Delsarte–Yudin bounds for 51 axes on ℝP³ with the Coulomb repulsion 1/r

N = 51 undirected axes in ℝ⁴ act as classical particles. Two at an angle θ have the distance r = sin θ. (As unit quaternions they are orientations of a rigid body, and θ is half the rotation angle.) The energy E sums 1/r over all 1275 pairs, and E₀ is its minimum.

Bounds are rounded outwards (lower ones down, upper ones up). Gaps come from the printed bounds.

With t = cos²θ, a pair has f(t) = 1/(1 − t)^(1/2). The zonal polynomials of ℝP³ are P₁ = (4t − 1)/3, P₂ = (16t² − 12t + 1)/5, P₃ = (64t³ − 80t² + 24t − 1)/7, P₄ = (256t⁴ − 448t³ + 240t² − 40t + 1)/9, P₅ = (1024t⁵ − 2304t⁴ + 1792t³ − 560t² + 60t − 1)/11, … By the addition theorem, each structure factor S_k = 1 + (2/51) Σ_pairs P_k(t) is a sum of squares. For h = Σ c_k P_k,
E = 1300.5 c₀ − 25.5 h(1) + Σ_pairs (f − h) + 25.5 Σ_(k≥1) c_k S_k,
so E₀ ≥ 1300.5 c₀ − 25.5 h(1) if h ≤ f and c₁, c₂, … ≥ 0.

Where should h touch f? The uniform moments are ⟨t^j⟩ = 1/4, 1/8, 5/64, 7/128, 21/512, … If S₁ to S_m vanished, a particle's 50 partners would have Σ t^j = 51⟨t^j⟩ − 1 = 47/4, 43/8, 191/64, 229/128, 559/512, … up to j = m. Rule m, the Gauss or Radau quadrature for these sums, puts w partners at each root t of a polynomial. As f's derivatives are nonnegative, its Hermite interpolant there is an h ≤ f. Each has c_k ≥ 0, and proves E₀ ≥ 25.5 Σ w f. The last column is the rule's own 1 + Σ w P_(m+1)(t), which no real configuration can make negative. All entries are calculated from the unrounded t and w.
m | polynomial | t (w) | f(t) | lower bound | S_(m+1)
1 | 200t − 47 | 0.235 (50) | 1.143 | 1457.7 | −8.4
2 | t(94t − 43) | 0 (24.31), 0.457 (25.69) | 1.000, 1.358 | 1509.2 | −4.8
3 | 656t² − 432t + 31 | 0.082 (34.53), 0.577 (15.47) | 1.044, 1.537 | 1525.22 | −2.2
4 | t(496t² − 400t + 57) | 0 (14.32), 0.185 (23.89), 0.622 (11.8) | 1.000, 1.108, 1.626 | 1528.767 | 0.75
At m = 5, 1024t³ − 720t² + 48t + 5 has a root outside (0, 1). Rule 4 has S₆ = 5.0, S₇ = −2.2, S₈ = 1.2, S₉ = 1.0, S₁₀ = 1.3.

For an explicit h of degree 4, round the nodes to 0, 0.2, 0.2, 0.6, 0.6 (doubled where h is tangent). Calculated unrounded and shown to 5 decimals, f's divided differences are
order 0: 1, 1.11803, 1.11803, 1.58114, 1.58114
order 1: 0.59017, 0.69877, 1.15776, 1.97642
order 2: 0.54301, 1.14748, 2.04665
order 3: 1.00745, 2.24794
order 4: 2.06748
h = 1 + 0.59017t + 0.54301t(t − 0.2) + 1.00745t(t − 0.2)² + 2.06748t(t − 0.2)²(t − 0.6)
= 1 + 0.47225t + 0.71892t² − 1.06003t³ + 2.06748t⁴
= 1.23818 + 0.98977 P₁ + 0.6182 P₂ + 0.27979 P₃ + 0.07268 P₄.
Here f − h = t(t − 0.2)²(t − 0.6)² f⁽⁵⁾(ξ)/120 ≥ 0, h(1) = 3.19862 and E₀ ≥ 1528.6.

Rule 4 violates S₇ ≥ 0. Linear programs go further, with h ≤ f proved in interval arithmetic.
degree | k > 4 held at S_k ≈ 0 | nearest shells t (w) with w ≥ 0.01, uncertified | lower bound | next S_k ≤ −0.002 (k ≤ 18) | seconds
7 | 7 | 0.017 (18.23), 0.212 (20.41), 0.626 (11.36) | 1528.978 | S₈ = −1.1 | 0.08
8 | 7, 8 | 0.085 (13.21), 0.247 (14.93), 0.63 (11.02) | 1529.098 | S₁₁ = −0.12 | 0.1
11 | 7, 8, 11 | 0.088 (13.07), 0.248 (14.77), 0.63 (11.01) | 1529.099 | – | 0.1

The best of 1000 numerical descents has, numerically, 27 kinds of site, with t from 0 to 0.713. Its verified energy gives 1529.099 ≤ E₀ ≤ 1529.752. Random positions average 1623.38, so the correlation energy (the amount that the upper bound saves) is 93.63. Relative to the correlation energy, the gap is 77% at degree 1, 22% at 2, 4.8% at 3, 1.1% at 4, 0.83% at 7, 0.70% at 8 and 0.70% at 11.

Of the remaining gap of 0.653, Σ (f − h) supplies 49.7% (all shares are uncertified, and from unrounded values). Here the trial's pairs are assigned to the relaxed optimum's nearest shell in t:
r | partners, relaxed | partners, trial | share of gap
0.608 | 11.0 | 11.18 | 42.9%
0.867 | 14.8 | 13.41 | 6.4%
0.955 | 13.1 | 12.86 | 0.3%
1.000 | 11.2 | 12.55 | 0.1%
The S_k supply 50.3%. Forbidding P_k at degree 11 adds the last column to the relative gap. A 0 means zero within the solvers' tolerance.
k | c_k | relaxed S_k | trial S_k | share of gap | loss
1 | 0.998 | 0 | 0.00021 | 0.8% | 238%
2 | 0.633 | 0 | 0.0019 | 4.8% | 67%
3 | 0.294 | 0 | 0.0074 | 8.5% | 19%
4 | 0.0785 | 0 | 0.046 | 14.1% | 3.7%
5 | 0 | 1.2 | 1.5 | 0% | 0
6 | 0 | 3.3 | 2.6 | 0% | 0
7 | 0.00954 | 0 | 0.27 | 10.2% | 0.35%
8 | 0.00540 | 0 | 0.48 | 10.2% | 0.13%
9 | 0 | 0.55 | 0.64 | 0% | 0
10 | 0 | 2.8 | 1.7 | 0% | 0
11 | 0.000401 | 0 | 1.1 | 1.7% | 0.0012%

No slack term can exceed the gap, so a ground state has every r ≥ 0.3 (by interval bounds on the last f − h; the trial's least is 0.536) and S₁ ≤ 0.653/(25.5c₁) ≤ 0.026.